Bose–Hubbard model on the striped square lattice at filling 3/2

Each site of the infinite striped square lattice (rows of A sites alternate with rows of B sites) holds any number of bosons, n = b†b. An A site (1/2 of all) has 2 AA bonds and 2 AB bonds, and a B site has 2 AB bonds and 2 BB bonds.
H = −Σ_AA K_ij − 3 Σ_AB K_ij − ½ Σ_BB K_ij + Σ u_i, with K_ij = b_i†b_j + h.c. and u = 50n(n − 1), to which B sites add 30n.
Bound e, the lowest energy per site at mean density ⟨n⟩ = 3/2.

Bounds and percentage ranges are rounded outwards (lower ends down, upper ends up), and the tail's coefficients down. Gaps and other percentages come from the printed numbers.

Anderson's bound writes H as a sum of overlapping cluster Hamiltonians h, each at least its lowest level. A chemical potential handles the density: replacing u by v = u − 110n shifts e by −165. Each h conserves N = Σ n, so small N can be diagonalized (levels at or near the minimum are rounded down, to certified floors). For the tail of large N, h is bounded by a sum of one-site floors, since ±K_ij ≤ n_i + n_j.
An AA bond has h = −K₁₂ + (1/8)(v₁ + v₂). On |2, 1⟩, |3, 0⟩ (symmetrized) it is [−123/4, −√3; −√3, −15/4]. For N = 0…4 the lowest levels are 0, −14.75, −27.812, −30.861, −30.9008. For whole n the floor is 6.25n² − 21n ≥ 10n − 37 on each end, so h ≥ 10N − 74, which is at least −24 from N = 5 on.
An AB bond, from A to B, has h = −3K₁₂ + (3/8)v₁ + (3/7)v₂. On |0, 3⟩, |1, 2⟩, |2, 1⟩, |3, 0⟩ it is [180/7, −3√3, 0, 0; −3√3, −1875/28, −6, 0; 0, −6, −555/7, −3√3; 0, 0, −3√3, −45/4]. For N = 0…4 the lowest levels are 0, −42.364, −76.463, −82.0875, −73.591. For whole n the floor is 18.75n² − 63n ≥ 40n − 140.25 on A and (150/7)n² − (411/7)n ≥ 40n − 782/7 on B, so h ≥ 40N − 7055/28, which is at least −51.9643 from N = 5 on.
A BB bond has h = −½K₁₂ + (1/14)(v₁ + v₂). On |2, 1⟩, |3, 0⟩ (symmetrized) it is [−11, −½√3; −½√3, 30/7]. For N = 0…2 the lowest levels are 0, −6.214, −11.566. For whole n the floor is (25/7)n² − (137/14)n ≥ 0.92n − 7.1343 on each end, so h ≥ 0.92N − 14.2686, which is at least −11.5086 from N = 3 on.
So e ≥ 165 + 1/2 × (−30.9008) − 82.0875 + 1/2 × (−11.566) ≥ 61.679.

Trial states bound e from above. The best Gutzwiller product of one-site states that was found has probabilities P(0), P(1), … ≈ <0.001, 0.084, 0.911, 0.005, <0.001, … with |⟨b⟩| = 0.51 on A, and 0.001, 0.918, 0.081, <0.001, … with |⟨b⟩| = 0.43 on B. From its unrounded amplitudes, on-site energy 66.512 and hopping −1.65 give e ≤ 64.862. Products of clusters of 2 sites, holding 1/2 of the AB bonds, give 64.344. Those of 4 sites, holding 3/4 of the AB bonds, give 64.031.

In the table, a cluster's bonds first have equal weights within a class, each with its share of its ends. Then each u, n and bond gets its own weight. The chemical potential is optimized for every entry. Sectors up to the listed N are certified one by one, on symmetric states, which hold the lowest level by Perron–Frobenius. A star is all the bonds at one site. Gaps from the reweighted bounds to 64.031 are relative to T = 1.85, the size of the hopping energy in the cluster product.
clusters | sites | N ≤ | states in the largest sector | e ≥ (equal) | e ≥ (reweighted) | gap | seconds
bonds | 2, 2, 2 | 24 | 25 | 61.681 | 61.843 | 118% | 0.4
4-rings | 4 | 10 | 146 | 62.397 | 62.397 | 88% | 0.1
stars | 5, 5 | 13 | 756 | 62.992 | 63.251 | 42% | 1
two 4-rings on one bond | 6, 6, 6 | 15 | 7872 | 62.926 | 63.378 | 35% | 9

Once averaged over the lattice's symmetries, a state has the same ⟨n⟩, ⟨u⟩ and ⟨K⟩ throughout each class, and reweighting exploits that. The optimum of the equally weighted two 4-rings on one bond has these uncertified averages (leaving out a cluster whose bonds' best weights are nearly 0, where any missing share lies):
part | averages | its best share of the class's u or K
α: 4 A sites of degree 2 | ⟨n⟩ = 1.94, ⟨u⟩ = 94.70 | 0.26
β: 2 B sites of degree 3 | ⟨n⟩ = 1.12, ⟨u⟩ = 45.82 | 0.68
2 AA bonds α–α | ⟨K⟩ = 0.63 | 0.20
4 AB bonds α–β | ⟨K⟩ = 1.13 | 0.47
1 BB bond β–β | ⟨K⟩ = 0.27 | 1.00
γ: 2 A sites of degree 3 | ⟨n⟩ = 1.88, ⟨u⟩ = 88.27 | 0.73
δ: 4 B sites of degree 2 | ⟨n⟩ = 1.06, ⟨u⟩ = 38.22 | 0.31
1 AA bond γ–γ | ⟨K⟩ = 0.46 | 0.79
4 AB bonds γ–δ | ⟨K⟩ = 1.10 | 0.53
2 BB bonds δ–δ | ⟨K⟩ = 0.20 | <0.01
After reweighting, ⟨u⟩ = 92.23 on A sites, ⟨u⟩ = 41.30 on B sites, ⟨K⟩ = 0.68 on AA bonds, ⟨K⟩ = 0.99 on AB bonds and ⟨K⟩ = 0.30 to 0.33 on BB bonds. Leaving the weights of n, of u or of the bonds unoptimized gives 63.213, 63.203 or 63.110. With all weights free, also making equivalent sites agree on every P(n) up to n = 5 gives 63.383. Thus 63.383 ≤ e ≤ 64.031, and the Gutzwiller bound is too high by 44% to 80% of T.

With the hopping scaled by s, using reweighted stars:
s | e ≥ | Gutzwiller e ≤ | its largest |⟨b⟩|
1/4 | 64.902 | 65.001 | 0
1/2 | 64.591 | 65.001 | 0
3/4 | 64.044 | 65.001 | 0
5/4 | 62.226 | 64.231 | 0.71
3/2 | 60.996 | 63.282 | 0.81
2 | 58.056 | 60.811 | 0.92
As e is concave in s, the true hopping energy at s = 1 is at least (58.056 − 64.031)/1 = −5.975 and at most (64.031 − 64.902)/0.75 < −1.161.